The ground-state spin of Cr₅V₄ as a triangle of triangles

Sites 1, 3, 5, 8 are V⁴⁺ (s = 1/2); sites 2, 4, 6, 7, 9 are Cr³⁺ (s = 3/2). H = Σ J Sᵢ·Sⱼ over 12 bonds (model values, cm⁻¹):
J = 20 on 1–2, 1–3, 2–3, 4–5, 5–6, 6–7, 7–8, 8–9
J = 10 on 1–9, 3–4, 4–6, 7–9
Without diagonalizing, which total spin from 1/2 to 19/2 has the least energy E(S)? M is the total Sᶻ.

Bounds are rounded outwards (lower ones down, upper ones up) unless marked “about”. Differences and the percentage come from the printed bounds.

Lieb–Mattis fails on the loop 1–2–3–1, with its 3 antiferromagnetic bonds. A best collinear state turns 2, 4, 7 down and frustrates 1–3, 1–9, 5–6, 8–9, for an energy −200 + 2×42.5 = −115 and |M| = 1/2. Others tie with it at |M| = 3/2, 5/2 and 7/2.

S(A) sums the spins on the sites A, and a ⊗ b → c gives the sizes of two spins and of their sum. In a coupled state Sᵢ acts as gᵢS(A) (projection theorem), with g = 1 at first. Joining A to B adds the energy K times the product S(A)·S(B), where K = Σ J gᵢgⱼ over the bonds between them:
  Align S(1,3) to 1: g = 1/2, inner bonds 20×0.25 = 5.
  S₄ with S₅, 3/2 ⊗ 1/2 → 1: product (2 − 3.75 − 0.75)/2 = −1.25, K = 20, energy −25; g scales by (3.75 − 1.25)/2 = 5/4 and −1/4.
  S₈ with S₉, 1/2 ⊗ 3/2 → 1: product (2 − 0.75 − 3.75)/2 = −1.25, K = 20, energy −25; g scales by (0.75 − 1.25)/2 = −1/4 and 5/4.
  S₆ with S(8,9), 3/2 ⊗ 1 → 5/2: product (8.75 − 3.75 − 2)/2 = 1.5, K = 0, energy 0; g scales by (3.75 + 1.5)/8.75 = 3/5 and 2/5.
  S(4,5) with S(6,8,9), 1 ⊗ 5/2 → 3/2: product (3.75 − 2 − 8.75)/2 = −3.5, K = 10×(3/5)×(5/4) + 20×(−1/4)×(3/5) = 4.5, energy −15.75; g scales by (2 − 3.5)/3.75 = −2/5 and 7/5.
  S(1,3) with S₂, 1 ⊗ 3/2 → 1/2: product (0.75 − 2 − 3.75)/2 = −2.5, K = 2×20×(1/2) = 20, energy −50.
  S(4,5,6,8,9) with S₇, 3/2 ⊗ 3/2 → 0: product (0 − 3.75 − 3.75)/2 = −3.75, K = 20×(21/25) + 20×(−7/50) + 10×(7/10) = 21, energy −78.75.
So min E ≤ 5 − 2×25 − 15.75 − 50 − 78.75 = −189.5, with S = 1/2 carried by S(1,2,3). A matrix-product state certifies E(3/2) ≤ −196.56. Any sector with a lower bound above that is out.

Split H − (185/4)M into solvable pieces, whose minima add up to a lower bound. M′ is a piece's own M:
  (5/2) S₁·S₉ − 5M′ is least at 1/2 ⊗ 3/2 → 1: (5/2)×(−5/4) − 5×1 = −65/8; likewise S₃·S₄
  (5/2) S₄·S₅ − 5M′ is least at 3/2 ⊗ 1/2 → 1: (5/2)×(−5/4) − 5×1 = −65/8; likewise S₈·S₉
  (45/8) S₅·S₆ is least at 1/2 ⊗ 3/2 → 1: (45/8)×(−5/4) = −225/32; likewise S₇·S₈
  (45/4) S₆·S₇ − (45/4)M′ is least at 3/2 ⊗ 3/2 → 0: (45/4)×(−15/4) − (45/4)×0 = −675/16
  (15/2) S₄·S(3,5) − (45/4)M′ is least at 3/2 ⊗ 1 → 1/2: (15/2)×(−5/2) − (45/4)×(1/2) = −195/8; likewise S₉·S(1,8)
  (35/8) S₆·S(5,7) − 5M′ is least at 3/2 ⊗ 2 → 1/2: (35/8)×(−9/2) − 5×(1/2) = −355/16; likewise S₇·S(6,8)
  10 S(1,2,3)² − 30M′ is least at spin 1/2: 10×(3/4) − 30×(1/2) = −15/2
  5 S(4,5,6)² − 25M′ is least at spin 3/2: 5×(15/4) − 25×(3/2) = −75/4; likewise S(7,8,9)²
Bonds in several pieces get their full J: 15/2 + 5/2 = 10 on 1–9; 10 + 15/2 + 5/2 = 20 on 4–5; 10 + 45/8 + 35/8 = 20 on 5–6; 45/4 + 2×35/8 = 20 on 6–7 (and bonds equivalent by symmetry). The pieces' fields total 30 + 45/4 + 5 = 185/4 on 1, 3; 30 on 2; 25 + 45/4 + 2×5 = 185/4 on 4…9. The field missing on single spins costs at most (65/4)×(3/2) = 195/8. Subtract the squares' s(s+1) terms, 135. The sum is −2×65/8 − 2×65/8 − 2×225/32 − 675/16 − 2×195/8 − 2×355/16 − 15/2 − 2×75/4 − 195/8 − 135 = −1545/4, so at M = S, E(S) ≥ −1545/4 + (185/4)S. That reaches −196.56 at S ≈ 4.10, and excludes S ≥ 9/2.

A moment bound minimizes ⟨H⟩ requiring only ⟨O†O⟩ ≥ 0 for spin polynomials O of a given degree (at degree 3, scalars and vectors on connected sites), and that S² acts as S(S+1) in the moments used. Optimality adds two facts about a sector's lowest state: ⟨[H, Sᵢ·Sⱼ×Sₖ]⟩ = 0, and ⟨[O, [H, O]]⟩ ≥ 0 for O = Σ c Sᵢ·Sⱼ. Certified bounds on E(S) (costs are for S = 3/2), with a dash where one wasn't run:
S | multiplets | degree 1 (20 moments, <0.1 s) ≥ | degree 2 (296, 0.2 s) ≥ | + optimality (296, 0.3 s) ≥ | + degree 3 (881, 1 s) ≥ | trial ≤
1/2 | 272 | −257.37 | −197.15 | −196.51 | −195.61 | −195.46
3/2 | 458 | −264.16 | −199.66 | −198.67 | −197.13 | −196.56
5/2 | 512 | −259.63 | −196.26 | −194.84 | −192.65 | −191.87
7/2 | 448 | −241.49 | −179.20 | – | – | –
The spins not listed are already excluded.

Degree 1 removes none; degree 2 removes S = 5/2 and 7/2; optimality removes S = 1/2. E(3/2) is enclosed to 0.57 cm⁻¹ (0.29% of 196.56). So the ground state has S = 3/2. The lowest level of another spin lies between −195.61 + 196.56 = 0.95 and −195.46 + 197.13 = 1.67 cm⁻¹ higher. In H − hM, no higher spin crosses before h = −192.65 + 196.56 = 3.91 cm⁻¹, about 4.2 T at g = 2 (0.9337 cm⁻¹ per tesla).

Uncertified mean ⟨Sᶻᵢ⟩ at M = S = 3/2 in the last relaxation (trial state in brackets): −0.25 (−0.25) on {1,3}, 1.11 (1.10) on {2}, 0.69 (0.68) on {4,9}, −0.21 (−0.20) on {5,8}, −0.04 (−0.03) on {6,7}. Over all sites they add up to M, apart from rounding.